Quantum bond vibrations in an acyclic C₁₄H₁₆ skeleton

In a Su–Schrieffer–Heeger model without Coulomb terms, 14 π electrons in all, each of spin ½, move on 14 carbon atoms, bonded along 1–2–3–4–5–6–7–8–9, 3–13–14, 5–10–11–12. The one-electron matrix h has −t on each of the 13 bonds, and each t is the coordinate of its own untruncated oscillator, with the potential (t − 1)²/κ and the quantum ω. In units of an unstrained bond's hopping, κ = 1 and ω = 0.1. Enclose the ground energy E, counted from the free oscillators' zero-point energy.

Bounds are rounded outwards (lower ones down, upper ones up), and both terms of a bond's energy are rounded so as to lower it. The tables' gaps come from the printed numbers.

At t = 1, det(x + h) = (x − 1)(x + 1)(x¹² − 12x¹⁰ + 52x⁸ − 99x⁶ + 79x⁴ − 20x² + 1). The occupied Hückel levels are −2.162, −1.812, −1.541, −1.130, −1.000, −0.572, −0.256, which give −16.946. A Lewis structure that doubles 1–2, 3–4, 5–10, 6–7, 8–9, 11–12, 13–14, at t = 2, gives E ≤ −7·3 = −21.

At any geometry the electrons' energy is at least −tr|X|, with X = h − μ, and tr|X| ≤ tr(A + XA⁻¹X)/2 for every matrix A > 0. That is quadratic in the t's, so H lies above a set of softened harmonic oscillators. For μ = 0 and a diagonal A, each atom adds −A/2. A bond gains −ct², with c the mean of 1/A on its two atoms, and its ground energy is −c/(1 − κc) + (ω/2)(√(1 − κc) − 1).
A = 2.4, as in McClelland's bound, gives E ≥ −14·1.2 − 13(0.7143 + 0.0119) = −26.2406. Better, take A = 1.9 on the four atoms with one bond, 2.4 on the eight atoms with two bonds and 2.8 on the two atoms with three bonds:
four bonds of type 1–2: c = 215/456, 1 − κc = 241/456, energy −0.8922 − 0.0137
three bonds of type 2–2: c = 5/12, 1 − κc = 7/12, energy −0.7143 − 0.0119
six bonds of type 2–3: c = 65/168, 1 − κc = 103/168, energy −0.6311 − 0.0109
So E ≥ −(4·1.9 + 8·2.4 + 2·2.8)/2 − 4·0.9059 − 3·0.7262 − 6·0.642 = −25.8542.

From above, relaxing the bonds to t = 1 + κp, with p the bond order, moves the levels to −3.39, −2.90, −2.57, −1.94, −1.93, −1.26, −0.72, at an elastic cost of 6.327. From the unrounded levels, that determinant gives E ≤ −23.080, and mixing in states with one phonon and one electron–hole pair gives E ≤ −23.123 (30 ms). The unrounded levels' HOMO–LUMO gap goes from 0.513 to 1.436. The tables give upper minus lower bound relative to the upper bound's gain over Hückel, here 6.177. The choice A = |X|, with μ at the Fermi level, makes the inequality exact at one geometry. At the relaxed one its diagonal is 1.82, 2.27, 2.39, 2.03, 2.44, 2.13, 2.13, 2.28, 1.81, 1.97, 2.30, 1.75, 2.27, 1.82. The first two rows are worked above, and each later bound is a separate certificate with a full matrix A.
A | E ≥ | gap
a number | −26.2406 | 50%
by number of bonds | −25.8542 | 44%
|X| with every t ≈ 1.64 | no bound: the oscillators are unstable | undefined
|X| at the relaxed geometry | −23.326 | 3.3%
optimized (10 ms) | −23.323 | 3.2%

At the relaxed geometry the comparison potential touches the true one and is convex, so for classical nuclei that geometry is the global minimum (to 10⁻⁶ in energy). The optimized A leaves frequencies of 0.41, 0.48, 0.51, 0.55, 0.57, 0.59, 0.63, 0.69, 0.74, 0.75, 0.76, 0.78, 0.79 times ω. Against the determinant it loses 0.243, 1.5% of that in the potential's minimum and 98.5% in zero-point energy, while the phonon admixture gains 0.043. Uncertified:
bonds | Hückel p | relaxed t | mean t in the lower bound
1–2, 13–14 | 0.89 | 1.94 | 1.93
2–3, 3–13 | 0.44 | 1.33 | 1.34
3–4 | 0.70 | 1.82 | 1.79
4–5 | 0.49 | 1.39 | 1.41
5–6 | 0.46 | 1.36 | 1.37
5–10 | 0.66 | 1.79 | 1.75
6–7 | 0.79 | 1.88 | 1.86
7–8 | 0.48 | 1.35 | 1.36
8–9 | 0.87 | 1.93 | 1.92
10–11 | 0.53 | 1.39 | 1.41
11–12 | 0.84 | 1.92 | 1.90

one change | range of relaxed t | E ≥, relaxed A | E ≥, optimized A | E ≤ | gap
ω = 0.03 | as above | −23.155 | −23.155 | −23.094 | 0.99%
ω = 0.3 | as above | −23.817 | −23.786 | −23.199 | 9.4%
ω = 0.5 | as above | −24.307 | −24.227 | −23.265 | 15%
ω = 1 | as above | −25.532 | −25.261 | −23.403 | 29%
κ = 0.1 | 1.04 to 1.09 | −17.579 | −17.579 | −17.548 | 5.1%
κ = 0.2 | 1.08 to 1.18 | −18.212 | −18.212 | −18.154 | 4.8%
κ = 0.3 | 1.12 to 1.27 | −18.847 | −18.845 | −18.763 | 4.5%
κ = 1.2 | 1.38 to 2.14 | −24.624 | −24.620 | −24.399 | 3.0%
κ = 1.5 | 1.44 to 2.43 | −26.586 | −26.582 | −26.334 | 2.6%